Glauber dynamics of the Ising ferromagnet on the tetragonal lattice

Every site of the tetragonal lattice (each site has 4 in-plane bonds and 2 interlayer bonds) has a spin + or −. A configuration's weight has a factor 5/4 per in-plane bond with equal spins and 5/2 per interlayer bond with equal spins. At rate 1 each site is redrawn given the rest. Bound the generator's least nonzero decay rate Δ, for all large periodic systems whose sides are multiples of 6 cells.

All bounds and ranges are rounded outwards (lower limits down, upper ones up).

Dobrushin's bound. A one-site difference between two coupled copies heals at rate 1. It spreads to a neighbour no faster than its influence, the total variation by which it changes that neighbour's law. So Δ ≥ 1 − Σ influence. Throughout, outside neighbours are treated as independent, even if shared or adjacent, which only adds cases. A site's law, as one neighbour (the partner) changes, with one row for each value of its odds:
other neighbours | odds +:− without the partner | P(+) if the partner is +, − | influence (decimals rounded up)
in-plane bond (largest only):
in-plane +++, interlayer +− | 125:64 | 625/881, 25/41 | 0.0997
in-plane +++, interlayer −− | 5:16 | 25/89, 1/5 | 36/445
in-plane ++−, interlayer +− | 5:4 | 25/41, 1/2 | 9/82
in-plane ++−, interlayer −− | 1:5 | 1/5, 4/29 | 9/145
in-plane +−−, interlayer ++ | 5:1 | 25/29, 4/5 | 9/145
in-plane +−−, interlayer +− | 4:5 | 1/2, 16/41 | 9/82
in-plane −−−, interlayer ++ | 16:5 | 4/5, 64/89 | 36/445
in-plane −−−, interlayer +− | 64:125 | 16/41, 256/881 | 0.0997
interlayer bond (largest only):
in-plane ++++, interlayer − | 125:128 | 625/881, 25/89 | 0.4286
in-plane +++−, interlayer + | 125:32 | 625/689, 25/41 | 0.2974
in-plane +++−, interlayer − | 5:8 | 25/41, 1/5 | 84/205
in-plane ++−−, interlayer + | 5:2 | 25/29, 1/2 | 21/58
in-plane ++−−, interlayer − | 2:5 | 1/2, 4/29 | 21/58
in-plane +−−−, interlayer + | 8:5 | 4/5, 16/41 | 84/205
in-plane +−−−, interlayer − | 32:125 | 16/41, 64/689 | 0.2974
in-plane −−−−, interlayer + | 128:125 | 64/89, 256/881 | 0.4286
With the largest influences rounded up, 1 − (4·9/82 + 2·0.4286) is about −0.30, so it fails.

Pairs. Minus the generator is a sum H of projectors hₓ = 1 − (conditional average over site x), which commute unless adjacent, so H² ≥ H + Σ{h,h′} over bonds. Also {h,h′} ≥ −c(h + h′), with c the two sites' maximal correlation given the rest. The largest distinct values:
bond | their odds without each other | joint weights | c²
in-plane | 5:4, 5:4 | [[25,16], [16,16]] | 144²/(41·32·41·32) = 81/6724
interlayer | 125:128, 125:128 | [[15625,6400], [6400,16384]] | 0.18363
So the largest c on each bond equals the largest influence, and this gains nothing on Dobrushin.

Clusters. A semidefinite program shares the products in H² among the bonds and the connected sets of k sites, so that each set's Σb{h,h′} + Σah is ≥ 0 for every boundary. Then Δ ≥ 1 − Σa, summed over the sets that contain a site.
k | shapes | boundary cases | Δ ≥ (each a constant) | Δ ≥ (each a depends on the neighbours) | unknowns in the latter | seconds
2 | 2 | 133 | fails (≈ −0.30) | fails (≈ −0.11) | 44 | 0.08
3 | 3 | 2070 | fails (≈ −0.19) | fails (≈ −0.071) | 213 | 4

Upper bound. Δ ≤ ⟨H²⟩/⟨H⟩ for any test function. Take Σεₓuₓ, with u = 1, −1 on +, − and ε of one sign. With dₓ = hₓuₓ, the ratio is 1 + 2Σ_bonds Re(ε*ε′)⟨dd′⟩/Σ_sites |ε|²⟨d²⟩. Each average lies between its extremes over all boundary conditions of a surrounding patch:
patch | ⟨d²⟩ | ⟨dd′⟩ in-plane | ⟨dd′⟩ interlayer | Δ ≤
12 sites (0.05 s) | 0.37 to 0.8 | −0.0724 to −0.0171 | −0.287 to −0.107 | 0.647
14 sites (0.07 s) | 0.377 to 0.788 | −0.0718 to −0.0176 | −0.287 to −0.107 | 0.640
20 sites (2 s) | 0.399 to 0.752 | −0.0681 to −0.019 | −0.276 to −0.112 | 0.602
Per cell, the last is 1 + (−4·0.019 − 2·0.112)/(0.752). So Δ ≤ 0.602, and none of these lower bounds is positive.